The transverse-field Ising model on a ring of 12 with third-neighbour bonds, at Γ = 3

With Pauli matrices on 12 sites, H = C − Γ Σ Xᵢ and C = Σ J ZᵢZⱼ over 24 bonds:
J = 1 on the path 1–2–…–12, 1–4, 1–10, 1–12, 2–5, 2–11, 3–6, 3–12, 4–7, 5–8, 6–9, 7–10, 8–11, 9–12
Bound the lowest energy E₀.

Bounds are rounded outwards (lower ones down, upper ones up), and the values g(b) are rounded down before they are summed. Errors come from the printed bounds.

C is least, −24, in 2 configurations, such as {1,3,5,7,9,11} down. So −24 − 12×3 = −60 ≤ E₀ ≤ −36, the energy with every X = 1. Give each site half of its bonds' energy, of size at most ½Σ|J|. Xᵢ anticommutes with that, so E₀ ≥ −12×√(3² + 2²) ≥ −43.267.

No off-diagonal element is positive, so E₀ ≥ min Hψ/ψ over configurations, for any ψ > 0 (Barta). Take ψ = r^(C/2) with r = 0.8553. If flipping site i raises C by 2bᵢ, then Hψ/ψ = Σ g(bᵢ) with g(b) = −b/2 − 3×0.8553ᵇ, which is at least −3.606 at b = 4, −3.195 at 2, −3 at 0, −3.101 at −2, −3.606 at −4. The worst configuration at each value of C:
C | configurations | down spins of the worst | Hψ/ψ
−24 | 2 | {1,3,5,7,9,11} | 12g(4) ≥ −43.272
−16 | 24 | {1,3,5,7,9} | 7g(4) + 4g(2) + g(−4) ≥ −41.628
−12 | 48 | {1,2,3,5,7,9} | 4g(4) + 6g(2) + 2g(−2) ≥ −39.796
−8 | 318 | {1,3,5,7} | 5g(4) + 2g(2) + 3g(0) + 2g(−4) ≥ −40.632
−4 | 912 | {1,2,3,5,7} | 2g(4) + 4g(2) + 3g(0) + 2g(−2) + g(−4) ≥ −38.8
0 | 1488 | {1,3,5} | 3g(4) + 2g(2) + 2g(0) + 2g(−2) + 3g(−4) ≥ −40.228
4 | 912 | {1,3,6} | g(4) + 2g(2) + 3g(0) + 4g(−2) + 2g(−4) ≥ −38.612
8 | 318 | {1,3} | 2g(4) + 3g(0) + 2g(−2) + 5g(−4) ≥ −40.444
12 | 48 | {1,2} | 2g(2) + 6g(−2) + 4g(−4) ≥ −39.42
16 | 24 | {1} | g(4) + 4g(−2) + 7g(−4) ≥ −41.252
24 | 2 | {} | 12g(−4) ≥ −43.272
So Barta's bound is E₀ ≥ −43.272.

The eigenvector certifies −38.71025 ≤ E₀ ≤ −38.71024. It has mean X ≈ 0.86, and weight ≈ 0.077 on the 2 minima of C. Optimized Barta and Rayleigh bounds, with sizes counted after symmetry, and errors from that upper end relative to the 2.71024 that it gains below −36:
  log ψ ∝ C (1 parameter): −43.267 (168%) and −38.450 (9.6%)
  a weight per bond (2 parameters): −43.267 (168%) and −38.450 (9.6%)
  + ZᵢZⱼ at distance 2 (5 parameters): −40.016 (48%) and −38.677 (1.2%)
  + all ZᵢZⱼ (6 parameters): −39.281 (21%) and −38.695 (0.56%)
  + any function of each bᵢ (8 parameters): −39.037 (12%) and −38.7052 (0.19%)
Minimizing ⟨H⟩ subject only to ⟨O†O⟩ ≥ 0 needs no enumeration. It gives −39.090 (14%; 19 moments) with O spanned by 1 and single Paulis, −39.090 (14%; 42 moments) with bond ZZ too and −38.759 (1.8%; 275 moments, 0.9 s) with all bond strings.

The two simple lower bounds at other fields, each retuned:
Γ | anticommutation ≥ | r | Barta ≥ | E₀ ≤
0.25 | −24.19 | 0.5 | −24.19 | −24.09
1 | −26.84 | 0.6971 | −26.84 | −25.50
10 | −122.38 | 0.9516 | −122.41 | −120.61